Electrons at fillings 2/9, 2/5 and 2/3 of graphene's N = 2 Landau level, with Rytova–Keldysh screening

Spin-polarized electrons on the infinite plane are confined to graphene's N = 2 Landau level, with ν particles per flux quantum. Lengths are in magnetic lengths ℓ, and energies in e²/ℓ. The sheet is polarizable, with screening length 0.4. The pair potential is v(r) = ∫₀^∞ exp(−z) dz/√(r² + 0.16z²), with transform v̂(k) = 2π/(k(1 + 0.4k)). The level's form factor is F = 1 − (3/4)x + (1/16)x², with x = k². We bound ε, the least interaction energy per particle less the uniform mean field, in this projected model.

Bounds are rounded outwards: lower ones and their terms down, and upper ones (the trial states' energies) up. Gaps and percentages come from the printed numbers.

The guiding centres Rⱼ have a structure factor s = ⟨|Σⱼ exp(ik·Rⱼ)|²⟩/N ≥ 0, averaged over angles and without the mean density's peak. Write x = k² and [f] = ∫s f exp(−x/2) dx. A particle has on average aₘ = 2ν − 2(−1)ᵐ + [Lₘ] ≥ 0 partners of relative angular momentum m, with Laguerre's Lₘ(x). The statistics make aₘ = 0 for even m. Pairs of holes can't be negative in number either, so aₘ ≥ 8 − 4/ν for odd m. With U = (1 − (3/4)x + (1/16)x²)² v̂/(4π), ε = ε₀ + [U]/2, where ε₀ = −½∫U exp(−x/2) dx = −0.29042, rounded down. Since s ≥ 0, any W ≤ U has [W] ≤ [U]. A certificate is a W whose moment the constraints bound from below. Interval arithmetic proves each inequality for all x > 0.

Those are the pair constraints. For three-fermion operators O, ⟨O†O + OO†⟩ ≥ 0 gives matrix conditions on the same unknowns. T2 is for a pair with odd m and a hole with angular momentum j about it, up to some m + j. Its diagonal is aₘ/4 + [ψ] ≥ 1, where ψ = 2(i!/(i + l)!) xˡ Lᵢ⁽ˡ⁾(x)² exp(−x/2), i = min(m, j) and l = |m − j|. T1 is for three particles, up to some total angular momentum, and starts with 3a₁ + a₃ ≥ 16 − 16/(3ν).

ν = 2/9.
W = 0.0468L₀ + 0.0056L₁ + 0.0277L₂ + 0.0253L₃ + 0.0133L₄ + 0.0031L₅ = 0.1218 − 0.2056x + 0.2144x²/2 − 0.1095x³/6 + 0.0288x⁴/24 − 0.0031x⁵/120 ≤ U

x | 0.5 | 1 | 1.7 | 4 | 6 | 10 | 14.3
U | 0.2262 | 0.0349 | 0.0022 | 0.1389 | 0.1611 | 0.0044 | 0.4913
W | 0.0436 | 0.0063 | 0.0021 | 0.1273 | 0.1597 | −0.0475 | 0.4681

So [W] = 0.1076 − 0.2436ν + 0.0056a₁ + 0.0253a₃ + 0.0031a₅, and ε ≥ −0.29042 + 0.02673 = −0.26369.

ν = 2/5.
W = 0.0341L₀ + 0.0217L₂ + 0.0195L₃ + 0.0097L₄ + 0.0016L₅ = 0.0866 − 0.1487x + 0.1544x²/2 − 0.0743x³/6 + 0.0177x⁴/24 − 0.0016x⁵/120 ≤ U

x | 0.5 | 1 | 1.6 | 4 | 7.5 | 10 | 17.5
U | 0.2262 | 0.0349 | 0.0004 | 0.1389 | 0.1072 | 0.0044 | 2.201
W | 0.0300 | 0.0034 | 0.0003 | 0.1096 | 0.1067 | −0.0221 | 2.045

So [W] = 0.0888 − 0.1732ν + 0.0195a₃ + 0.0016a₅, and ε ≥ −0.29042 + 0.00976 = −0.28066.

ν = 2/3.
W = 0.0368L₀ + 0.0233L₂ + 0.0215L₃ + 0.0111L₄ + 0.0021L₅ = 0.0948 − 0.166x + 0.1754x²/2 − 0.0869x³/6 + 0.0216x⁴/24 − 0.0021x⁵/120 ≤ U

x | 0.5 | 1 | 1.7 | 4 | 6.9 | 10 | 15.8
U | 0.2262 | 0.0349 | 0.0022 | 0.1389 | 0.1335 | 0.0044 | 1.097
W | 0.0320 | 0.0029 | 0.0022 | 0.1195 | 0.1332 | −0.0285 | 1.095

So [W] = 0.016 + 0.0215(a₃ − 2) + 0.0021(a₅ − 2), and ε ≥ −0.29042 + 0.00800 = −0.28242.

Upper bounds come from Hartree–Fock states. Uniform occupation gives νε₀, and each density wave adds its direct energy less its exchange.

State | ν = 2/9 | ν = 2/5 | ν = 2/3
uniform occupation | −0.0645 | −0.1161 | −0.1936
stripes | −0.2144 (period 5.7) | −0.2431 (period 5.6) | −0.2624 (period 5.6)
triangular Wigner crystal | −0.2384 | −0.2345 | −0.2627 (of holes)
triangular crystal of 2-particle bubbles | −0.2195 | −0.2510 | −0.2689 (of holes)
triangular crystal of 3-particle bubbles | −0.1683 | −0.2433 | −0.2589 (of holes)
triangular crystal of 4-particle bubbles | – | −0.2250 | −0.2436 (of holes)

Optimized lower bounds follow, first from the pair constraints up to a given m, and last with one group of them left out.

Constraints | ν = 2/9 | ν = 2/5 | ν = 2/3 | Time
s ≥ 0 alone | −0.2905 | −0.2905 | −0.2905 | –
m ≤ 1 | −0.2905 | −0.2905 | −0.2905 | 0.04 s
m ≤ 3 | −0.2805 | −0.2876 | −0.2879 | 0.05 s
m ≤ 5 | −0.2633 | −0.2805 | −0.2824 | 0.05 s
m ≤ 7 | −0.2626 | −0.2797 | −0.2824 | 0.1 s
m ≤ 11 | −0.2622 | −0.2795 | −0.2823 | 0.1 s
m ≤ 15 | −0.2619 | −0.2793 | −0.2822 | 0.1 s
m ≤ 19 | −0.2617 | −0.2791 | −0.2821 | 0.2 s
pairs and T1 to 15 | −0.2617 | −0.2771 | −0.2821 | 0.4 s
pairs and T2 to 4 | −0.2617 | −0.2789 | −0.2821 | 0.3 s
pairs and T2 to 10 | −0.2605 | −0.2733 | −0.2804 | 0.6 s
pairs and T1 to 15 and T2 to 16 | −0.2572 | −0.2711 | −0.2788 | 1.4 s
m ≤ 19 without the statistics' zeros | −0.2621 | −0.2803 | −0.2824 | –
m ≤ 19 without aₘ ≥ 0 | −0.2896 | −0.2898 | −0.2821 | –
m ≤ 19 without hole pairs | – | – | −0.2901 | –

With gaps relative to the best trial state's gain over uniform occupation:
At ν = 2/9, −0.2572 ≤ ε ≤ −0.2384 (11%); T1 and T2 close 19% of the gap that pairs leave.
At ν = 2/5, −0.2711 ≤ ε ≤ −0.2510 (15%); T1 and T2 close 28% of the gap that pairs leave.
At ν = 2/3, −0.2788 ≤ ε ≤ −0.2689 (13%); T1 and T2 close 25% of the gap that pairs leave.

The first amplitudes at the relaxations' optima are uncertified, and 0 means under 0.0005.

m | 1 | 3 | 5 | 7
pseudopotential Vₘ | 0.378 | 0.316 | 0.238 | 0.197
ν = 2/9: aₘ with pair constraints | 0 | 0 | 0 | 3.39
with T1 and T2 | 0.12 | 0 | 0.60 | 1.23
in the best trial state | 0.03 | 0.31 | 1.03 | 1.64
ν = 2/5: aₘ with pair constraints | 1.27 | 0 | 1.02 | 5.15
with T1 and T2 | 1.25 | 0.13 | 2.35 | 1.52
in the best trial state | 1.14 | 0.86 | 1.68 | 2.07
ν = 2/3: aₘ with pair constraints | 2.43 | 2.00 | 2.00 | 4.83
with T1 and T2 | 2.44 | 2.00 | 2.76 | 2.78
in the best trial state | 2.52 | 2.19 | 2.54 | 2.81